Exactly solvable pieces for the spin-1/2 Heisenberg model on a six-coordinated tetragonal net, J = (1, 1, −1/3)

Spins 1/2 sit on an infinite six-coordinated tetragonal net. Its 3D cell has four sites (A1 to A4), and A4(0,−1,−1) is A4 shifted by (0,−1,−1) cells. Each cell's twelve bonds form three symmetry classes:
class 1, J₁ = 1: A1–A2, A1–A4(0,−1,−1), A2–A3(0,−1,1), A3–A4(0,0,1) (making chains)
class 2, J₂ = 1: A1–A1(0,0,1), A2–A2(0,0,1), A3–A3(0,0,1), A4–A4(0,0,1) (making chains)
class 3, J₃ = −1/3: A1–A2(1,0,−1), A1–A4, A2–A3, A3–A4(−1,0,0) (making chains)
H = Σ J Sᵢ·Sⱼ counts each bond once, with ħ = 1. Bound the ground-state energy per site, e.

Decimal bounds are rounded outwards (lower ones down, upper ones up). Gaps and percentages come from the printed numbers.

Let cₖ be the mean of ⟨S·S⟩ over class k. The classes have 1, 1 and 1 bonds per site, so e = c₁ + c₂ − (1/3)c₃. An operator inequality on a small piece, averaged over its symmetry copies, constrains c₁, c₂ and c₃ in any state. Minimizing e under such constraints gives a lower bound. A piece's sites are numbered as listed, and a sum of spins shares its letter with its quantum number.

Single bonds allow −3/4 ≤ c₁, c₂, c₃ ≤ 1/4, so e ≥ −19/12, with the optimum c = (−3/4, −3/4, 1/4).

Stars.
(a) On the four-arm star {A1, A2, A1(0,0,1), A1(0,0,−1), A4(0,−1,−1)}, K = S₂+S₃+S₄+S₅ and T = S₁+K give S₁·K = (1/2)T(T+1) − (1/2)K(K+1) − 3/8, with minimum −3/2 at (K, T) = (2, 3/2) (next −1 at (1, 1/2), then 0 at (0, 1/2)). Its bonds 1–2, 1–5 (class 1) and 1–3, 1–4 (class 2) give 2c₁ + 2c₂ ≥ −3/2, which the last optimum's −3 violates.
By c₃ ≤ 1/4 and (a), e = (1/3)(−c₃) + (1/2)(2c₁ + 2c₂) ≥ −1/12 − 3/4 = −5/6, now at c = (−1/2, −1/4, 1/4).

Complete multipartite pieces.
(b) On the square {A1, A2(0,0,1), A2, A1(0,0,1)} (opposite corners first), K = S₁+S₂, L = S₃+S₄ and T = K+L give K·L = (1/2)T(T+1) − (1/2)L(L+1) − (1/2)K(K+1), with minimum −2 at (K, L, T) = (1, 1, 0) (next −1 at (1, 1, 1)). Its bonds 1–3, 2–4 (class 1) and 1–4, 2–3 (class 2) give 2c₁ + 2c₂ ≥ −2, which the last optimum's −3/2 satisfies.
They gain nothing, as c = (−1/2, −1/4, 1/4) still satisfies both inequalities kept for these pieces. The other is 2c₂ + 2c₃ ≥ −2, from equal weights on the square {A1, A2(1,0,0), A1(0,0,1), A2(1,0,−1)} (opposite corners first).

Trial states give upper bounds.
Point the spins in a plane, with A1 at 0°, A2 at 150°, A3 at 100°, A4 at 50°, and turn them by 0°, 0° and 200° per cell along the three axes. Then c₁ = (1/4)cos 150°, c₂ = (1/4)cos 160° and c₃ = (1/4)cos 50°, so e ≤ −0.5049.
Put the whole cell up, reversing with each step along the third axis. Then 3 of 4, 4 of 4 and 1 of 4 bonds are antiparallel, so c = (−1/8, −1/4, 1/8) and e ≤ −5/12 < −0.4166.
On each antiparallel bond of class 1 or 2, with i up and j down, now apply exp(−2iθ SˣᵢSʸⱼ), and write s = sin θ, u = cos θ. These gates commute, and a partner of spin S shortens a site's mean spin by u^(2S). Summing 2S over a site's partners gives m = 3 (A1, A2) and 4 (A3, A4). With g = uᵐ⁻¹, a gated bond's ⟨S·S⟩ is multiplied by gᵢgⱼ + s(gᵢ + gⱼ), and any other's by u^(2S) for each partner that its ends don't share:
  c₁ = −(1/8)u⁵ − (1/8)su² − (1/4)su³
  c₂ = −(1/8)u⁴ − (1/8)u⁶ − (1/4)su² − (1/4)su³
  c₃ = −(1/16)u⁶ + (1/8)u⁷ + (1/16)u⁸
At s = 0.31, c ≈ (−0.19873, −0.33110, 0.08333) and e ≤ −0.5576.
Or isolate the squares {A1, A2(0,0,1), A2, A1(0,0,1)} and {A3, A4(0,0,2), A3(0,0,1), A4(0,0,1)}, repeated by (1,0,0), (0,1,0) and (0,0,2). Rotation-averaged ground states make all other bonds vanish. On {A1, A2(0,0,1), A2, A1(0,0,1)}, the levels are those of (b). So e ≤ (−2 × 2)/8 = −1/2 = −0.5.

Each row keeps the pieces above it, except in the last column. Gaps run from the exact fractions above to the −0.5576 of the gated state, relative to its magnitude.
pieces added | inequalities kept for these pieces (the strongest for each left side) | e ≥ | gap | e ≥ from these and single bonds
single bonds | 6 | −1.5834 | 184% | −1.5834
stars | 16 | −0.8334 | 49% | −0.8334
complete multipartite pieces | 2 | −0.8334 | 49% | −1.0834
The last column also rests on:
  for complete multipartite pieces, e = (1/3)(−c₃) + (1/2)(2c₁ + 2c₂) ≥ −1/12 − 1 = −13/12
Of the inequalities kept in all rows together, 15 aren't printed above, as no bound in the table needs them.

So −0.8334 ≤ e ≤ −0.5576. The gated state leaves slack 0.1667 in c₃ ≤ 1/4 and 0.4403 in (a). Multiplied by 1/3 and 1/2, that is 20% and 80% of the gap of 0.2758. With e ≤ −0.5576, single bonds and the lettered inequalities force c₃ ≥ −0.578.

Varying J₂ alone also uses:
  2c₁ ≥ −1, from equal weights on the two-arm star {A1, A2, A4(0,−1,−1)}
  c₁ + 2c₂ ≥ −5/4, from equal weights on the three-arm star {A1, A2, A1(0,0,1), A1(0,0,−1)}
The bound is then a broken line:
J₂ | optimal c | e ≥
0 to 1 | (−1/2, −1/4, 1/4) | −7/12 − (1/4)J₂
1 to 2 | (−1/4, −1/2, 1/4) | −1/3 − (1/2)J₂